The spinless Salpeter equation for two quarks of mass 5 GeV in a Coulomb-plus-logarithmic potential

In the continuum in three dimensions (ħ = c = 1, r in GeV⁻¹), H = 2√(p² + 25) + V(r), with V = −0.3/r + 0.6 ln r. Bound the lowest level E for ℓ = 0, 1 and 2. Gaps are relative to the kinetic energy, without the rest mass.

Bounds are rounded outwards (lower ones down, upper ones up). Gaps and other percentages come from the printed numbers.

Two local substitutes for the root give lower bounds. One is Herbst's inequality, which in the sector ℓ is |p| ≥ C/r with C = 2Γ(ℓ/2 + 1)²/Γ(ℓ/2 + ½)². It's applied after √(p² + 25) ≥ s|p| + 5√(1 − s²) for any s in [0, 1]. The other uses that the square root is operator monotone: for any φ(r), 25 + p² ≥ M = 25 + φ′ + (2ℓ + 2)φ/r − φ², so H ≥ V + 2√M if M ≥ 0. From above, the root lies below each tangent (25 + p² + μ²)/(2μ), which gives a Schrödinger operator, and Ritz's method can take it exactly in momentum space. All bounds are proved in interval arithmetic. Brackets show the gap to the best bound on the other side.

For ℓ = 0, where the kinetic energy is about 0.611 (uncertified):
- With C = 2/π and s = 0.39, V + 0.78C/r ≥ −0.0696, with its minimum at r ≈ 0.33, and the mass adds about 9.2081, so E ≥ 9.138 (114%).
- φ = 0.5/r gives M = 0.25/r² + 25 and E ≥ 8.71 (184%), tightest at r ≈ 0.21.
- φ = 0.1/r + 2.04r/(0.2 + r) gives M = 0.09/r² + 25 + 5.712/(0.2 + r) − 2.04r/(0.2 + r)² − 4.1616r²/(0.2 + r)² and E ≥ 9.797 (6.3%), tightest at r ≈ 0.75.
- φ = 0.11/r + 2.24r/(0.2 + r) − 0.92r e^(−2r) gives M = 0.0979/r² + 25 + 6.2272/(0.2 + r) − 2.24r/(0.2 + r)² − 5.0176r²/(0.2 + r)² − 2.5576e^(−2r) + 1.84r e^(−2r) + 4.1216r²e^(−2r)/(0.2 + r) − 0.8464r²e^(−4r) and E ≥ 9.819 (2.7%), tightest at r ≈ 0.15 and 1.0.
- The best φ solves a Klein–Gordon problem: a validated node count shows 25 + p² ≥ max(9.8306 − V, 0)²/4, so E ≥ 9.8306 (0.84%).
- The nonrelativistic tangent μ = 5 adds 10 to the level of p²/5 + V, at most −0.12501, so E ≤ 9.8750 (7.3%).
- The tangent μ = 5.29 adds about 10.01590 to the level of p²/5.29 + V, at most −0.15602, so E ≤ 9.8599 (4.8%).
- The radial function e^(−1.8r) has ⟨V⟩ ≈ −0.75489 and ⟨p²⟩ = 3.24, so Jensen's inequality would put its kinetic term below 10.62827. Its momentum density, ∝ p²/(p² + 3.24)⁴, gives about 10.59392, so E ≤ 9.8391 (1.4%).
- Polynomials of 4, 6 and 8 terms times e^(−4r) give E ≤ 9.838983, 9.835834 and 9.835738 (2.9 s).
So 9.8306 ≤ E ≤ 9.835738, a gap of 0.84%. The last Ritz step gained 1.9% of that.

For ℓ = 1, where the kinetic energy is about 0.425 (uncertified):
- With C = π/2 and s = 0.3, V + 0.6C/r ≥ 0.641, with its minimum at r ≈ 1.1, and the mass adds about 9.5394, so E ≥ 10.180 (62%).
- φ = 1.5/r gives M = 2.25/r² + 25 and E ≥ 10.139 (72%), tightest at r ≈ 0.97.
- φ = 0.19/r + 2.198r/(1 + r) gives M = 0.5339/r² + 25 + 10.15476/(1 + r) − 2.198r/(1 + r)² − 4.831204r²/(1 + r)² and E ≥ 10.4407 (0.95%), tightest at r ≈ 0.69 and 1.9.
- The best φ gives E ≥ 10.44451 (0.053%).
- The nonrelativistic tangent μ = 5 adds 10 to the level of p²/5 + V, at most 0.458901, so E ≤ 10.45891 (3.4%).
- The tangent μ = 5.21 adds about 10.008464 to the level of p²/5.21 + V, at most 0.442147, so E ≤ 10.45062 (1.4%).
- The radial function r e^(−1.5r) has ⟨V⟩ ≈ 0.019503 and ⟨p²⟩ = 2.25, so Jensen's inequality would put its kinetic term below 10.440307. Its momentum density, ∝ p⁴/(p² + 2.25)⁶, gives about 10.430652, so E ≤ 10.45016 (1.3%).
- Polynomials of 4, 6 and 8 terms times r e^(−3r) give E ≤ 10.4462319, 10.4447420 and 10.4447368 (2.9 s).
So 10.44451 ≤ E ≤ 10.4447368, a gap of 0.053%. The last Ritz step gained 2.3% of that.

For ℓ = 2, where the kinetic energy is about 0.379 (uncertified):
- With C = 8/π and s = 0.28, V + 0.56C/r ≥ 0.9777, with its minimum at r ≈ 1.9, and the mass adds about 9.6000, so E ≥ 10.577 (43%).
- φ = 2.5/r gives M = 6.25/r² + 25 and E ≥ 10.564 (47%), tightest at r ≈ 1.8.
- φ = 0.32/r + 2.309r/(2 + r) gives M = 1.4976/r² + 25 + 14.68524/(2 + r) − 2.309r/(2 + r)² − 5.331481r²/(2 + r)² and E ≥ 10.7388 (0.49%), tightest at r ≈ 1.6 and 3.3.
- φ = 0.304/r + 2.312r/(2 + r) − 5.7r e^(−5r) gives M = 1.427584/r² + 25 + 14.778304/(2 + r) − 2.312r/(2 + r)² − 5.345344r²/(2 + r)² − 36.4344e^(−5r) + 28.5r e^(−5r) + 26.3568r²e^(−5r)/(2 + r) − 32.49r²e^(−10r) and E ≥ 10.73983 (0.22%), tightest at r ≈ 1.6 and 3.3.
- The best φ gives E ≥ 10.740591 (0.016%).
- The nonrelativistic tangent μ = 5 adds 10 to the level of p²/5 + V, at most 0.7505562, so E ≤ 10.750557 (2.6%).
- The tangent μ = 5.19 adds about 10.0069557 to the level of p²/5.19 + V, at most 0.7368318, so E ≤ 10.743788 (0.84%).
- The radial function r² e^(−1.4r) has ⟨V⟩ ≈ 0.3658990 and ⟨p²⟩ = 1.96, so Jensen's inequality would put its kinetic term below 10.3846040. Its momentum density, ∝ p⁶/(p² + 1.96)⁸, gives about 10.3796598, so E ≤ 10.745559 (1.3%).
- Polynomials of 4, 6 and 8 terms times r² e^(−2r) give E ≤ 10.74066452, 10.74065215 and 10.74065211 (3.3 s).
So 10.740591 ≤ E ≤ 10.74065211, a gap of 0.016%. The last Ritz step gained under 0.1% of that.

The step from ℓ = 0 to ℓ = 1 is therefore between 0.6087 and 0.6142 GeV.